Is there a gap in a qubit chain with the moves 0001 ↔ 0100 ↔ 1000, 0011 ↔ 1010 and 0111 ↔ 1101?

Each site of an infinite chain has the states |0⟩, |1⟩, and H = Σhᵢ, where hᵢ acts on 4 consecutive sites as P₁ + P₂ + P₃ + P₄, with orthogonal projectors on
P₁: 2|0001⟩ − 3|0100⟩ + |1000⟩
P₂: |0011⟩ − 2|1010⟩
P₃: 2|0111⟩ − |1101⟩
P₄: the span of |0010⟩, |0101⟩, |1110⟩
Bound Δ, the infimum of the positive spectrum over all finite defects and domain walls between zero-energy states.

All bounds are rounded outwards (lower ones down, upper ones up). The percentage width comes from the printed bounds, as does the percentage after “at least”, which is rounded down.

The moves conserve the count N(1). Up to period 3, the repeating patterns on which no term acts are 0 and 1.

Upper bounds. H maps a finite defect in such patterns only to other shapes and positions of it, and any positive level among these is at least Δ (z is the Bloch phase per step, tried at ±1). A search of hundreds of defects for low levels gave these examples:
- …111 0 111… only hops, in steps of 2. On it 5H = 10 − 2z − 2z⁻¹. At z = 1 this is 6/5.
- …000 1 000… only hops, in steps of 1. On it 14H = 28 − 3z − 3z⁻¹ − 6z² − 6z⁻² + 2z³ + 2z⁻³. At z = 1 this is 1.
- …000 11 000… reaches more than 1000 shapes. Keeping 3, 10, 40, 200, 1000 of them, always adding the narrowest neighbour (widths up to 4, 11, 41, 201, 1001), and minimizing ⟨H²⟩/⟨H⟩, which ignores zero modes, gives Δ ≤ 0.405, 0.368, 0.368, 0.368, 0.368, the last at z = −1.

On 5 sites, h₁+h₂ splits the strings on which it acts into connected classes. Those with the lowest nonzero levels are:
00011 00110 01001 01010 10001 10100 11000: [[34,0,−30,−28,10,0,0], [0,14,0,0,0,−28,0], [−30,0,45,0,−15,0,0], [−28,0,0,126,0,0,0], [10,0,−15,0,25,−30,10], [0,−28,0,0,−30,101,−15], [0,0,0,0,10,−15,5]]/70, characteristic polynomial x²(x − 1)(245x⁴ − 980x³ + 1129x² − 298x + 16), eigenvalues 0 (×2), 0.0723, 0.271, 1, 1.73, …
00111 01101 10101 (and 1 more with this spectrum): [[5,−2,−2], [−2,1,0], [−2,0,9]]/5, characteristic polynomial (x − 1)(25x² − 50x + 1), eigenvalues (5 − 2√6)/5, 1, (5 + 2√6)/5

On 7 sites, h₁+h₂+h₃+h₄ has these lowest classes:
0000001 0000010 0000100 0001000 0010000 0100000 1000000: [[4,0,−6,2,0,0,0], [0,18,0,−6,2,0,0], [−6,0,27,−3,−6,2,0], [2,−6,−3,28,−3,−6,2], [0,2,−6,−3,24,−3,0], [0,0,2,−6,−3,10,−3], [0,0,0,2,0,−3,1]]/14, eigenvalues 0.00359, 0.167, 0.553, 1.13, …
the 21 strings connected to 0000011: eigenvalues 0.0125, 0.0421, 0.127, 0.191, …
the 32 strings connected to 0000111: eigenvalues 0.0284, 0.0736, 0.0960, 0.143, …
the 26 strings connected to 0001111: eigenvalues 0.0601, 0.128, 0.137, 0.146, …
0011110 0110110 1010110: [[10,−2,−2], [−2,1,0], [−2,0,9]]/5, characteristic polynomial 25x³ − 100x² + 101x − 10, eigenvalues 0.111, 1.53, 2.36
0101111 0111011 1001111 1011011 1101011: [[9,−2,0,0,0], [−2,10,0,0,−2], [0,0,5,−2,−2], [0,0,−2,1,0], [0,−2,−2,0,10]]/5, characteristic polynomial (x − 1)(625x⁴ − 3750x³ + 7325x² − 4700x + 96), eigenvalues 0.0211, 1, 1.43, 1.99, …
0111100 1101100: [[9,−2], [−2,1]]/5, characteristic polynomial 5x² − 10x + 1, eigenvalues (5 − 2√5)/5, (5 + 2√5)/5

Lower bounds. Let εₘ be the least nonzero level of m consecutive terms with open ends. Terms more than 3 apart commute, so their products are ≥ 0, and ‖h‖ ≤ 1. Squaring the block and adding its translates, as Knabe did, then gives Δ ≥ (mεₘ − 3²)/(m − 3), which no length below makes positive. More flexibly, a semidefinite program makes Σᵢⱼhᵢhⱼ/(m − |i − j|) − γΣhᵢ/m + Y⊗1 − 1⊗Y ≥ 0 on the block, where Y acts on the excited states of m − 1 terms, within each class of strings that they connect. Over all translates Y cancels and only distant products are missing, so H² ≥ γH and Δ ≥ γ.
m | largest matrix | εₘ ≥ | in the class of | unknowns in Y | γ | seconds
4 | 32 | 0.00358 | 0000001 | 292 | fails (≈ −0.29) | 0.1
5 | 63 | 0.00376 | 00000001 | 1232 | 0.152 | 1
6 | 123 | 0.00376 | 000000001 | 5160 | 0.329 | 35
7 | 245 | 0.00376 | 0000000001 | – | not run | 0.1

What mattered at m = 5. Each version of that inequality is limited by a worst block state (uncertified), whose products at distance 0, 1, … add up to about the best γ, in units of its energy. With Y = 0 it has <1, 15, 20, 3, 62% of its energy on successive terms, whereas Y forces equal shares.
version | % of its energy in the leading parts of h | products by distance | γ
Y = 0 | P₂: 62, P₄: 21, P₃: 17 | 1.000, 0.303, −1.000, −1.236, 0.020 | none
no products beyond distance 3 | P₂: 53, P₄: 22, P₁: 13, P₃: 12 | 1.000, −0.093, −0.580, −0.400 | none
full | P₂: 43, P₄: 24, P₃: 17, P₁: 16 | 1.000, −0.103, −0.531, −0.326, 0.112 | 0.152

So 0.329 ≤ Δ ≤ 0.368, a width of 11% of the upper bound. The level ε₇ ≤ 0.00377, with 35, 53, 9, 3, <1, <1, ≈0% of its energy on successive terms, lies at least 98% below Δ: the ends put it inside the bulk gap.